5-state Potts model on the Shastry–Sutherland lattice, with J₁, J₂, J₃ and J₄

The infinite Shastry–Sutherland lattice has sites (1,−2), (−2,−1), (2,1), (−1,2), repeated with periods (6,0) and (0,6), with metric R² = x² + y². Each site has one of 5 colours s, and H = Σ J δ(sᵢ, sⱼ), counting each pair once, with couplings labelled by symmetry class.

class | R² | example | pairs per site
1 | 8 | (4,−1) to (2,1) | 1/2
2 | 10 | (2,1) to (−1,2) | 2
3 | 20 | (−2,−1) to (2,1) | 1
4 | 32 | (1,−2) to (5,2) | 1/2

Bound the ground-state energy per site, E₀, for (J₁, J₂, J₃, J₄) = (5, −2, −1, −2), (20, −10, 1, −4) and (5, −2, 3, −1).

With spatial averages P = ⟨δ(sᵢ, sⱼ)⟩, the energy per site is E = (1/2)J₁P₁ + 2J₂P₂ + J₃P₃ + (1/2)J₄P₄. An inequality that holds in every state of a small cluster can be averaged over all the cluster's symmetry images. That makes it a linear constraint on these moments in any configuration, periodic or not. Below, a, b, c, … are the values on a cluster's sites, in order, and brackets give the classes of their pairs. Each step adds a constraint that the last optimum violates, and minimizes E again. The steps were picked from a wider search, with the final certificate known.

For (5, −2, −1, −2), E = (5/2)P₁ − 4P₂ − P₃ − P₄. Term by term, E ≥ −6 at the moments (P₁, P₂, P₃, P₄) = (0, 1, 1, 1).
On the triangle a (2,1), b (−1,2), c (1,4) [bc in class 1; ab, ac in 2], weights −1, 1, 1 give ⟨Σ N²⟩ = 3 + 2P₁ − 4P₂ ≥ 1, or L₁ = 1 + P₁ − 2P₂ ≥ 0. Here N is the total weight of the sites of one colour, and 5 integers with a given sum have the least Σ N² when as equal as possible. It was −1 at the last optimum; now linear programming gives E ≥ −4 at (0, 1/2, 1, 1).
On the 4-site cluster a (−1,2), b (1,−2), c (5,2), d (1,4) [da in 1; ab, cd in 3; bc in 4], one of a = b, b = c, c = d, d ≠ a must fail. Their failure rates obey 2(1 − P₃) + (1 − P₄) + (P₁) ≥ 1, or L₂ = 2 + P₁ − 2P₃ − P₄ ≥ 0. It was −1; now E ≥ −7/2 at (0, 1/2, 1/2, 1).
The certificate is E + 7/2 = 2L₁ + (1/2)L₂ + (1/2)(1 − P₄), in which no term is negative. From above, a search of periodic cells suggests colour 1 everywhere. Per cell 2 of 2, 8 of 8, 4 of 4 and 2 of 2 pairs are alike, and the moments are (1, 1, 1, 1), so E₀ = −7/2.
Relative to the ordering energy (a uniformly random configuration’s energy minus this one’s), −7/10 + 7/2 = 14/5, the gap went 89%, 18%, 0, and dropping one constraint reopens it to 71% (L₁) or 18% (L₂).

For (20, −10, 1, −4), E = 10P₁ − 20P₂ + P₃ − 2P₄. With L₁ and L₂, E ≥ −12 at (0, 1/2, 0, 1).
On (1,−2), (−1,2), (5,2) [ab in 3; ac in 4; bc in a further class 6, with R² = 36], weights 1, 1, −1 give ⟨Σ N²⟩ = 3 + 2P₃ − 2P₄ − 2P₆ ≥ 1, or 1 + P₃ − P₄ − P₆ ≥ 0. On a (1,−2), b (2,1), c (−1,2), d (1,4) [cd in 1; ab, bc, bd in 2; ac in 3; ad in 6], weights 1, −1, 1, 1 give ⟨Σ N²⟩ = 4 + 2P₁ − 6P₂ + 2P₃ + 2P₆ ≥ 1+1, or 1 + P₁ − 3P₂ + P₃ + P₆ ≥ 0. Adding these two cancels P₆ and leaves L₃ = 2 + P₁ − 3P₂ + 2P₃ − P₄ ≥ 0. It was −1/2; now E ≥ −47/4 at (0, 1/2, 1/4, 1).
The certificate is E + 47/4 = (37/4)L₁ + (1/2)L₃ + (1/4)P₁ + (3/2)(1 − P₄). Take colour 1 at (2,−5), (−5,−2), (1,−2), (−2,−1), (2,1), (−1,2), (5,2), (−2,5); colour 2 at (1,−8), (−2,−7), (4,−7), (5,−4), (−10,1), (−4,1), (−7,2), (1,10); colour 3 at (7,−2), (4,−1), (10,−1), (11,2), (−5,4), (−4,7), (2,7), (−1,8); otherwise colour 4, with periods (12,12), (12,−12) (32-site cell). Per cell 0 of 16, 32 of 64, 8 of 32 and 16 of 16 pairs are alike, which matches the optimum, so E₀ = −47/4.
Relative to the ordering energy, −11/5 + 47/4 = 191/20, the gap went 2.6%, 0, and dropping one constraint reopens it to 89% (L₁) or 2.6% (L₃). For general couplings the multipliers are (−4J₂ − 3J₃)/4 on L₁, J₃/2 on L₃, (2J₁ + 4J₂ + J₃)/4 on P₁ and (−J₃ − J₄)/2 on (1 − P₄). Varying J₄ alone, the proof holds for J₄ ≤ −1.

For (5, −2, 3, −1), E = (5/2)P₁ − 4P₂ + 3P₃ − (1/2)P₄. With L₁ to L₃, E ≥ −9/4 at (0, 1/2, 0, 1/2).
On a (1,−2), b (2,1), c (−1,2), d (5,2), e (1,4), with [ab] for δ(a, b), add these lines, whose means follow the arrows:
  2[ce] → 2P₁
  −([ab] + [bd]) − 2([bc] + [be]) → −6P₂
  2([ac] + [de]) → 4P₃
  −[ad] → −P₄
Over 5⁵ states the least sum is −3, so L₄ = 3 + 2P₁ − 6P₂ + 4P₃ − P₄ ≥ 0. It was −1/2; now E ≥ −2 at (0, 1/2, 0, 0).
The certificate is E + 2 = (1/2)L₁ + (1/2)L₄ + P₁ + P₃. Take colour 1 where y ≡ 2 mod 3; otherwise colour 2 (4-site cell). Per cell 0 of 2, 4 of 8, 0 of 4 and 0 of 2 pairs are alike, which matches the optimum, so E₀ = −2.
Relative to the ordering energy, 1/5 + 2 = 11/5, the gap went 11%, 0, and dropping one constraint reopens it to 11% (L₄). Dropping just L₁ costs nothing. For general couplings the multipliers are (3J₄ − 2J₂)/2 on L₁, −J₄/2 on L₄, (J₁ + 2J₂ − J₄)/2 on P₁ and J₃ + 2J₄ on P₃. Varying J₂ alone, the proof holds for −3 ≤ J₂ ≤ −3/2.

The searches whose results were kept took 0.05 s, with candidate clusters and inequalities already listed.